A Delsarte–Yudin test of the axes through the roots of D₇ as a ground state of −r on ℝP⁶

N = 42 undirected axes in ℝ⁷ act as classical particles. Two at an angle θ have the distance r = sin θ. The energy E sums −r over all 861 pairs, and E₀ is its minimum. The candidate is the axes through the vectors in ℝ⁷ with 2 entries ±1 and any others 0, normalized.

Bounds are rounded outwards (lower ones down, upper ones up). Unlike other decimals, differences from a bound (also as percentages) use its printed value.

A vector that shares j nonzero positions with a given one, i of them with the opposite sign, can be chosen in C(2, j) C(j, i) C(5, 2 − j) 2^(2 − j) ways, and the inner product is (j − 2i)/2. Opposite points share an axis, so the counts at ± each inner product are added and halved.

With t = cos²θ, a pair has f(t) = −(1 − t)^(1/2). The zonal polynomials of ℝP⁶ are P₁ = (7t − 1)/6, P₂ = (33t² − 18t + 1)/16, P₃ = (143t³ − 143t² + 33t − 1)/32, … Decimals are calculated from unrounded values, and then rounded.
t | partners n | f | P₁ | P₂ | P₃
0 | 21 | −1 | −1/6 | 1/16 | −1/32
1/4 | 20 | −0.8660254 | 1/8 | −23/256 | 35/2048
So E/N = ½ Σ n f = −19.16025. The candidate's structure factors S_k = 1 + Σ n P_k are S₁ = 0, S₂ = 33/64, S₃ = 351/512, so it's a 1-design. Any configuration's S_k are sums of squares, and for h = Σ c_k P_k,
2E/N = 42c₀ − h(1) + Σ n (f − h) + Σ_(k≥1) c_k S_k.
A bound needs h ≤ f and c₁, c₂, … ≥ 0.

Interpolating f at its own 0, 1/4, 1/4 gives Newton coefficients −1, 0.5358984, 0.1658075, and h = −0.9214692 + 0.5013317 P₁ + 0.08039153 P₂. It proves E₀/N ≥ −19.1810, and misses the candidate by (c₂S₂)/2 ≈ 0.021.

In an ideal 2-design, the 41 partners would have Σt = 5, Σt² = 1. Radau quadrature puts them at 0 and the root of 5t − 1, with weights 16, 25. The divided differences of f at 0, 1/5, 1/5 are
order 0: −1, −0.8944272, −0.8944272
order 1: 0.527864, 0.559017
order 2: 0.1557647
Newton's products expand as
t = 1/7 + (6/7) P₁
t(t − 1/5) = 2/105 + (114/385) P₁ + (16/33) P₂
So h = −0.9216239 + 0.4985774 P₁ + 0.0755223 P₂. The slack f − h = t(t − 1/5)² f⁽³⁾(ξ)/6 is nonnegative, like every derivative of f. Hence E₀/N ≥ (42c₀ − h(1))/2 ≈ (42 × (−0.9216239) − (−0.3475242))/2, and
−19.1804 ≤ E₀/N ≤ −19.1602.

These bounds differ by 0.0202, which is 6.9% of the 0.292 saved over random positions. Of the slack, 3.1% comes from t = 1/4 and 96.9% from S₂. The candidate is not a ground state: numerical descent reaches a verified E/N ≤ −19.1794, which is below the candidate's E/N by 0.0192, or 95% of the gap. So −19.1804 ≤ E₀/N ≤ −19.1794.

Lower degrees give −19.210 (degree 1, contacts at 0.122).